Temple and Lehmann bounds for a well behind a barrier in the p wave

In the continuum in three dimensions, H = −∇² + V(r) (ħ = 1, mass ½), with V(r) = 10(r − 3)e^(−r). Bound the lowest level E with ℓ = 1, using N-term polynomials in r times r² e^(−2r) or in r² times r² e^(−r²) as reduced radial functions. Errors are relative to the binding energy.

Bounds are rounded outwards (lower ones down, upper ones up). Errors and the gap come from the printed numbers.

Temple's bound, E ≥ ⟨H⟩ − σ²/(ρ − ⟨H⟩) with σ² = ⟨H²⟩ − ⟨H⟩², follows from (H − E)(H − ρ) ≥ 0. It needs a ρ above ⟨H⟩ and no higher than the rest of this sector's spectrum. Bargmann's limit on the number of levels, ∫ r max(−V, 0) dr/3 ≈ 4.163, doesn't exclude a second one, but a validated node count does, so ρ = 0. For reference, node counting gives −2.712492 < E < −2.712491. The tables give the N-term Ritz upper bound, that state's variance and Temple bound, and Lehmann's lower bound. Brackets give errors from the middle of the node count's interval.

For u = r² e^(−2r), Hu/u = 8/r − 4 − 30e^(−r) + 10r e^(−r). ⟨1/r⟩ = 1, ⟨e^(−r)⟩ = 0.32768 and ⟨r e^(−r)⟩ = 0.32768, so ⟨H⟩ ≈ −2.55360. The square is 64/r² − 64/r + 16 − 480e^(−r)/r + 400e^(−r) − 80r e^(−r) + 900e^(−2r) − 600r e^(−2r) + 100r²e^(−2r), so ⟨H²⟩ ≈ 85.33333 − 64.00000 + 16.00000 − 196.60800 + 131.07200 − 26.21440 + 118.51852 − 65.84362 + 10.97394 ≈ 9.2318 and σ² ≈ 2.7109. Temple subtracts 2.7109/2.5536 ≈ 1.062.
With u normalized and ru added, the matrices of 1, H and H² are S ≈ [[1, 1.25], [1.25, 1.875]], H ≈ [[−2.5536, −2.89824], [−2.89824, −2.79146]] and G ≈ [[9.23177, 7.21679], [7.21679, 11.5545]]. From the unrounded entries, Ritz's equation is λ² + 1.06834λ − 4.06891 ≈ 0. Lehmann's bound, the best Temple bound in the span, is the root below ρ of det(G − ρH − λ(H − ρS)), here λ² − 10.5727λ − 42.9293 ≈ 0.
N | Ritz | its σ² | its Temple bound | Lehmann
1 | −2.55 (6.0%) | 2.71 | −3.62 (33%) | −3.62 (33%)
2 | −2.620 (3.4%) | 4.57 | −4.37 (61%) | −3.14 (16%)
3 | −2.655 (2.1%) | 2.35 | −3.55 (31%) | −2.96 (9.1%)
4 | −2.697 (0.57%) | 0.498 | −2.89 (6.5%) | −2.755 (1.6%)
6 | −2.71225 (0.0089%) | 0.0306 | −2.724 (0.42%) | −2.7191 (0.24%)
8 | −2.71234 (0.0056%) | 0.0235 | −2.7211 (0.32%) | −2.7145 (0.074%)
At N = 8 (80 ms), the Ritz state's innermost 1% of probability carries 84% of σ², and its outermost 1% carries 1%.

For u = r² e^(−r²), Hu/u = 10 − 4r² − 30e^(−r) + 10r e^(−r). ⟨r²⟩ = 5/4 = 1.25, ⟨e^(−r)⟩ ≈ 0.365275 and ⟨r e^(−r)⟩ ≈ 0.348001, so ⟨H⟩ ≈ −2.47824. The square is 100 − 80r² + 16r⁴ − 600e^(−r) + 200r e^(−r) + 240r²e^(−r) − 80r³e^(−r) + 900e^(−2r) − 600r e^(−2r) + 100r²e^(−2r), so ⟨H²⟩ ≈ 100.0000 − 100.0000 + 35.0000 − 219.1650 + 69.6001 + 88.7025 − 34.3682 + 133.2775 − 75.9851 + 12.1787 ≈ 9.2405 and σ² ≈ 3.0988. Temple subtracts 3.0988/2.4782 ≈ 1.250.
Adding r²u gives S ≈ [[1, 1.25], [1.25, 2.1875]], H ≈ [[−2.47824, −3.04178], [−3.04178, −1.75056]] and G ≈ [[9.24052, 11.8928], [11.8928, 26.8836]]. From the unrounded entries, Ritz's equation is λ² − 0.692376λ − 7.86258 ≈ 0. Lehmann's is λ² − 2.12648λ − 21.7700 ≈ 0.
N | Ritz | its σ² | its Temple bound | Lehmann
1 | −2.47 (8.9%) | 3.10 | −3.73 (38%) | −3.73 (38%)
2 | −2.47 (8.9%) | 3.09 | −3.73 (38%) | −3.73 (38%)
3 | −2.680 (1.2%) | 0.890 | −3.02 (11%) | −2.98 (9.9%)
4 | −2.682 (1.1%) | 0.802 | −2.99 (10%) | −2.95 (8.8%)
6 | −2.7062 (0.23%) | 0.267 | −2.805 (3.4%) | −2.793 (3.0%)
8 | −2.7107 (0.066%) | 0.108 | −2.751 (1.4%) | −2.747 (1.3%)
At N = 8 (1.7 s), the Ritz state's innermost 1% of probability carries 46% of σ², and its outermost 1% carries 7%.

With ρ = 0, the tables give at best −2.7145 ≤ E ≤ −2.71234, a gap of 0.080%.